The Neumann gap of a polyomino of 24 squares

· · · · · A · ·
· · · · B C · ·
D E · · F G H I
J K L M N O P ·
· · Q R S T · ·
· U V · W X · ·

With ∂ψ/∂n = 0 on the boundary of these 24 unit squares, the continuum −∇² has λ₁ = 0. Bound λ₂. How good are the upper bounds from its area and moments?

Bounds are rounded outwards (lower ones down, upper ones up). Widths and ratios come from the printed bounds.

Let m be the mean of ψ on a square. Over adjacent pairs, Σ(m − m′)² ≤ ∫|∇ψ|², and the variance within the squares is at most ∫|∇ψ|²/π². Adding the variances between and within them gives 1/λ₂ ≤ 1/a + 1/π², where a is the gap of the squares' graph Laplacian.

Dropping CG, DJ, GO, HP, LQ, MR, OT and WX leaves a tree. Join every pair of squares by its path. By Cauchy–Schwarz, 24/a is at most the largest total length of the paths through one link.

link | smaller side | sizes | each side's summed distances to it | total length
NS | QRSTUVWX | 8, 16 | 14, 41 | 8×16 + 16×14 + 8×41 = 680
FN | ABCFGHI | 7, 17 | 12, 44 | 7×17 + 17×12 + 7×44 = 631
MN | DEJKLM | 6, 18 | 13, 44 | 6×18 + 18×13 + 6×44 = 606
LM | DEJKL | 5, 19 | 8, 62 | 5×19 + 19×8 + 5×62 = 557
KL | DEJK | 4, 20 | 4, 81 | 4×20 + 20×4 + 4×81 = 484
RS | QRUV | 4, 20 | 6, 61 | 4×20 + 20×6 + 4×61 = 444
QR | QUV | 3, 21 | 3, 81 | 3×21 + 21×3 + 3×81 = 369
BF | ABC | 3, 21 | 3, 67 | 3×21 + 21×3 + 3×67 = 327
FG | GHI | 3, 21 | 3, 67 | 3×21 + 21×3 + 3×67 = 327
EK | DE | 2, 22 | 1, 102 | 2×22 + 22×1 + 2×102 = 270
QV | UV | 2, 22 | 1, 102 | 2×22 + 22×1 + 2×102 = 270
BC | AC | 2, 22 | 1, 88 | 2×22 + 22×1 + 2×88 = 242
GH | HI | 2, 22 | 1, 88 | 2×22 + 22×1 + 2×88 = 242
ST | TX | 2, 22 | 1, 68 | 2×22 + 22×1 + 2×68 = 202
NO | OP | 2, 22 | 1, 60 | 2×22 + 22×1 + 2×60 = 186
DE | D | 1, 23 | 0, 124 | 23 + 124 = 147
UV | U | 1, 23 | 0, 124 | 23 + 124 = 147
AC | A | 1, 23 | 0, 110 | 23 + 110 = 133
HI | I | 1, 23 | 0, 110 | 23 + 110 = 133
JK | J | 1, 23 | 0, 104 | 23 + 104 = 127
TX | X | 1, 23 | 0, 90 | 23 + 90 = 113
OP | P | 1, 23 | 0, 82 | 23 + 82 = 105
SW | W | 1, 23 | 0, 70 | 23 + 70 = 93

So a ≥ 3/85 and λ₂ ≥ 0.0351. The full Laplacian has the diagonal (1, 2, 3, 2, 2, 3, 4, 3, 1, 2, 3, 3, 3, 4, 4, 2, 3, 3, 4, 3, 1, 2, 2, 2). With 0.101 taken off it, the pivots are 0.899, 1.90, 1.26, 1.90, 1.37, 2.15, 2.17, 2.44, 0.489, 1.17, 0.534, 1.03, 1.93, 2.65, 2.53, 0.272, 1.16, −0.650, 11.3, 3.25, 0.899, 0.470, 1.54, 0.066. Only R's is negative, so a > 0.101 and λ₂ ≥ 0.0999. From above, try a bilinear ψ with these corner values:

  ·   ·   ·   ·   · −15 −15   ·   ·
  ·   ·   ·   · −13 −14 −15   ·   ·
 24  23  22   · −11 −12 −13 −14 −15
 24  22  18   7  −4  −9 −12 −13 −15
 24  22  14   7  −1  −6  −9 −12   ·
  ·  11  10   8  −1  −5  −6   ·   ·
  ·  11  10  10  −4  −4  −5   ·   ·

Summed from A to X, ∫|∇ψ|² = (4 + 30 + 30 + 16 + 84 + 220 + 52 + 12 + 16 + 24 + 256 + 526 + 564 + 204 + 108 + 52 + 160 + 436 + 124 + 52 + 6 + 16 + 46 + 12)/6 = 1525/3, ∫ψ² = (7834 + 5640 + 6576 + 19468 + 16296 + 3022 + 4786 + 6090 + 7318 + 19056 + 13120 + 5020 + 462 + 1002 + 2970 + 4786 + 3496 + 598 + 442 + 1546 + 3972 + 3256 + 460 + 906)/36 = 69061/18 and ∫ψ = 1. Without its mean, ψ gives λ₂ ≤ 0.133. On triangles of diameter h, Crouzeix–Raviart elements with Liu's correction, and conforming linear ones, give these lower and upper bounds:

h | edges | lower | upper | width/upper | time
1 | 161 | 0.109 | 0.134 | 19% | 10 ms
1/2 | 610 | 0.1158 | 0.1254 | 7.7% | 20 ms
1/4 | 2372 | 0.1185 | 0.1224 | 3.2% | 50 ms
1/8 | 9352 | 0.1196 | 0.1212 | 1.3% | 0.4 s (also bounding λ₃ to λ₆)

From the picture's lower left corner, the centroid is (4, 61/24), the variances of x and y are 23/6 and 1079/576, and their covariance is 29/48. So 4x + y, less its mean, gives λ₂ ≤ 0.250, which is 2.1 times the table's 0.1212. The disc of equal area (Szegő–Weinberger) gives 1.8412²π/24 ≤ 0.444, or 3.7 times.